15 spin-polarized electrons on Haldane's sphere at 2l = 22 with gate-screened repulsion

N = 15 spin-polarized electrons share the 23 orbitals of one Landau level on a sphere, a finite shell with l = 11. That is the value 2l = (5/3) N − 3 of the Read–Rezayi ν = 3/5 state. With n_m the number of pairs of angular momentum 2l − m (m odd), and Haldane's pseudopotentials V_m as coefficients,
H = 0.3702 n₁ + 0.2046 n₃ + 0.1492 n₅ + 0.1205 n₇ + 0.103 n₉ + 0.0915 n₁₁ + 0.0835 n₁₃ + 0.078 n₁₅ + 0.0742 n₁₇ + 0.0718 n₁₉ + 0.0705 n₂₁.
These are the rounded values for 1/r − 1/√(r² + 100) (in units of e²/εℓ) in the n = 0 Landau level, with r the chord in magnetic lengths ℓ and radius √11. There is no neutralizing background. Bound the ground-state energy E.

Bounds are rounded outwards (lower ones down, upper ones up), and the certificate's constant down. Gaps come from the printed numbers.

The 11 numbers n_m ≥ 0 sum to 105. Spread evenly over the pair states they give 17.442, the mean energy of all 490,314 states. The occupations 10011111111000001111110 of the L_z orbitals give E ≤ 16.825. An unrestricted determinant (0.3 s) gives E ≤ 16.688. The best vector in 12,346 occupation states (2 s) gives E ≤ 16.509. Gaps to the best upper bound are given as shares of the 0.933 gained below that mean.

Minimizing ⟨H⟩ over mean n_m, under conditions that every state obeys, bounds E from below. The rank-k density multipole has the square G_k = 15 + 2 Σ R_k(m) n_m ≥ 0, where the 6j symbol in R_k(m) = 23(−1)^m{11 11 22−m; 11 11 k} makes it a polynomial in x = (22 − m)(23 − m)/264 − 1: R₁ = x, R₂ = (264 x² + x − 88)/175. The eight holes form h_m = n_m − (7/23) w_m ≥ 0 pairs in a channel of w_m states, so n₁ ≥ 301/23, n₃ ≥ 273/23, n₅ ≥ 245/23 and so on.
With G₁ alone, the minimum 12.887 has n₅ = 90/11 and n₇ ≈ 96.82, where R₁ ≈ 0.159, −0.091 and G₁ = 0. Dually, with rounded multipliers, every V_m ≥ 0.1309 + 0.1148 R₁, and Σ R_k n_m ≥ −7.5, so E ≥ 105·0.1309 − 7.5·0.1148 ≥ 12.883.
With G₁ and G₂ alone, the minimum 14.664 has n₃ ≈ 18.01, n₅ ≈ 61.58 and n₂₁ ≈ 25.40, where R₂ ≈ −0.209, −0.464, 0.977 and G₁ = G₂ = 0. Dually, again with rounded multipliers, every V_m ≥ 0.1541 + 0.1433 R₁ + 0.0599 R₂, so E ≥ 105·0.1541 − 7.5·0.2032 ≥ 14.656.
With G₁, …, G₃ alone, the minimum 15.499 has n₁ ≈ 0.555, n₃ ≈ 53.29, n₁₁ = 15 and n₁₃ ≈ 36.16, where R₃ ≈ −0.054, −0.455, 0.443, 0.281 and G₁ = G₂ = G₃ = 0.
With G₁, …, G₄ alone, the minimum 16.039 has n₁ ≈ 6.92, n₃ ≈ 39.38, n₉ ≈ 22.71, n₁₁ ≈ 25.96 and n₂₁ ≈ 10.03, where R₄ ≈ −0.341, −0.220, 0.070, −0.283, 0.924 and G₁ = G₂ = G₃ = G₄ = 0.
Each row gives the bound, and the multipole that its minimum violates most, both from unrounded n_m.
conditions | E ≥ | gap | worst multipole | time
G_k, k ≤ 1 | 12.887 | 388% | G₂ = −88 | <1 ms
G_k, k ≤ 2 | 14.664 | 198% | G₃ = −80 | <1 ms
G_k, k ≤ 3 | 15.499 | 108% | G₄ = −49 | 1 ms
G_k, k ≤ 4 | 16.039 | 50% | G₁₁ = −26 | 1 ms
G_k, k ≤ 5 | 16.099 | 44% | G₈ = −22 | 2 ms
G_k, k ≤ 6 | 16.099 | 44% | G₈ = −22 | 2 ms
G_k, k ≤ 8 | 16.105 | 43% | G₉ = −33 | 3 ms
G_k, k ≤ 10 | 16.133 | 40% | G₁₁ = −20 | 4 ms
G_k, k ≤ 12 | 16.187 | 35% | G₁₃ = −7.7 | 5 ms
G_k, k ≤ 16 | 16.201 | 33% | G₂₀ = −1.9 | 8 ms
G_k, k ≤ 20 | 16.203 | 33% | all ≥ 0 | 9 ms
all G_k, holes | 16.428 | 8.7% | all ≥ 0 | 10 ms
Onsager's choice, subtracting the potential's own multipole expansion, gives 14.768 (gap 187%).

A rounded certificate for the full linear program subtracts
0.07325 G₁ + 0.03464 G₂ + 0.00986 G₃ + 0.00152 G₁₂ + 0.00092 G₁₃ + 0.00076 G₁₄ + 0.07271 h₁ + 0.00173 h₉ + 0.0028 h₁₉ + 0.00155 h₂₁
from H, leaving the constant −0.841101 and pair energies ≥ 0.164467. So E ≥ 105·0.164467 − 0.841101 ≥ 16.427. The best trial state's excess of 0.082 over that sits, by unrounded values, in G₃ (31%), G₂ (26%), G₁ (14%), G₁₂ (7%), h₉ (6%) and G₁₃ (5%), with the other 11% in smaller terms. The unrounded certificate, which isn't printed, proves the stronger 16.428.

For cubic O, O†O + OO† has no three-body part, so it constrains the n_m too. Its positivity for O = a†a†a† (T1: 29 blocks up to 4×4, 60 ms) leaves the bound as it is. Adding O = a†a†a (T2: 33 blocks up to 11×11, 0.2 s) gives 16.474 (gap 3.8%). In all, 16.474 ≤ E ≤ 16.509, with the lower bound from the run with T2, whose own certificate isn't printed.

The mean n_m for m ≤ 19 at each optimum, and the structure factor from all the unrounded n_m (uncertified):
m | x | spread evenly | linear program | + T1, T2 | best trial
1 | 0.75 | 17.85 | 13.09 | 13.09 | 13.11
3 | 0.44 | 16.19 | 15.36 | 18.14 | 19.04
5 | 0.16 | 14.53 | 24.09 | 17.23 | 15.88
7 | −0.09 | 12.87 | 10.15 | 13.03 | 12.76
9 | −0.31 | 11.21 | 8.22 | 10.45 | 10.96
11 | −0.50 | 9.55 | 7.68 | 9.15 | 9.59
13 | −0.66 | 7.89 | 9.34 | 8.13 | 8.18
15 | −0.79 | 6.23 | 9.73 | 6.66 | 6.55
17 | −0.89 | 4.57 | 4.31 | 4.91 | 4.75
19 | −0.95 | 2.91 | 2.13 | 2.98 | 2.94
G_k/15 for k = 1, …, 12, linear program: 0, 0, 0, 0.55, 1.57, 0.23, 0.10, 0.54, 0.63, 0.93, 0.39, 0.
+ T1, T2: 0.00, 0.02, 0.12, 0.62, 0.89, 0.63, 0.53, 0.49, 0.45, 0.38, 0.31, 0.26.
Best trial: 0.01, 0.04, 0.17, 0.51, 0.82, 0.74, 0.60, 0.48, 0.38, 0.31, 0.27, 0.26.

Adding ⟨H⟩ ≤ 16.509 and extremizing each quantity proves that every ground state has 13.08 ≤ ⟨n₁⟩ ≤ 13.51, 16.92 ≤ ⟨n₃⟩ ≤ 20.11, 4.68 ≤ ⟨G₅⟩ ≤ 19.56 and G₁ ≤ 0.493. As L(L + 1) = 132 G₁, its angular momentum is L ≤ 7, out of a possible 60.